A semiclassical series with a proved remainder for a deep well in hyperbolic space

A particle in four-dimensional hyperbolic space of curvature −1 has H = −∇² + V with V = g²F² and F = cosh⁴r tanh r (ħ²/2m = 1), where r is the distance from a fixed point. E₀ is its lowest energy. Enclose E₀ for every g > 0.

Bounds are rounded outwards (lower ones down, upper ones up). Percentage gaps come from the rounded numbers as printed.

The ground state has no node, so work among radial states. Here ∇²ψ = ψ″ + 3ψ′ coth r, with weight sinh³r. Put y = sech²r ∈ (0, 1], so that y′ = −2y tanh r, tanh²r = 1 − y.

If exp(−∫W) decays, E₀ lies between the extremes of the local energy U = V + div W − W², where div W = W′ + 3W coth r. With W = gF + W₁, U = g(div F − 2FW₁) + A, where A = div W₁ − W₁². F grows while the corrections stay bounded, so the decay is assured.

Here div F = 7/y² − 3/y, which is 4 where F = 0. W₁ = ((7 + 4y)/2) tanh r makes the bracket equal to that everywhere, and A = (−7 + 15y + 64y² + 16y³)/4. Now
  A + 7/4 = 15y/4 + 16y² + 4y³ ≥ 0
  22 − A = 95/4 − 15y/4 − 16y² − 4y³ = (1 − y)(95/4 + 20y + 4y²) ≥ 0
so 4g − 7/4 ≤ E₀ ≤ 4g + 22.

At three couplings, the last bounds on E₀ and their gap as a share of the energy itself are
g | lower | upper | numerical (uncertified) | gap
16 | 62.2 | 86.0 | 82.5 | 29%
64 | 254.2 | 278.0 | 276.8 | 8.6%
256 | 1022.2 | 1046.0 | 1045.6 | 2.3%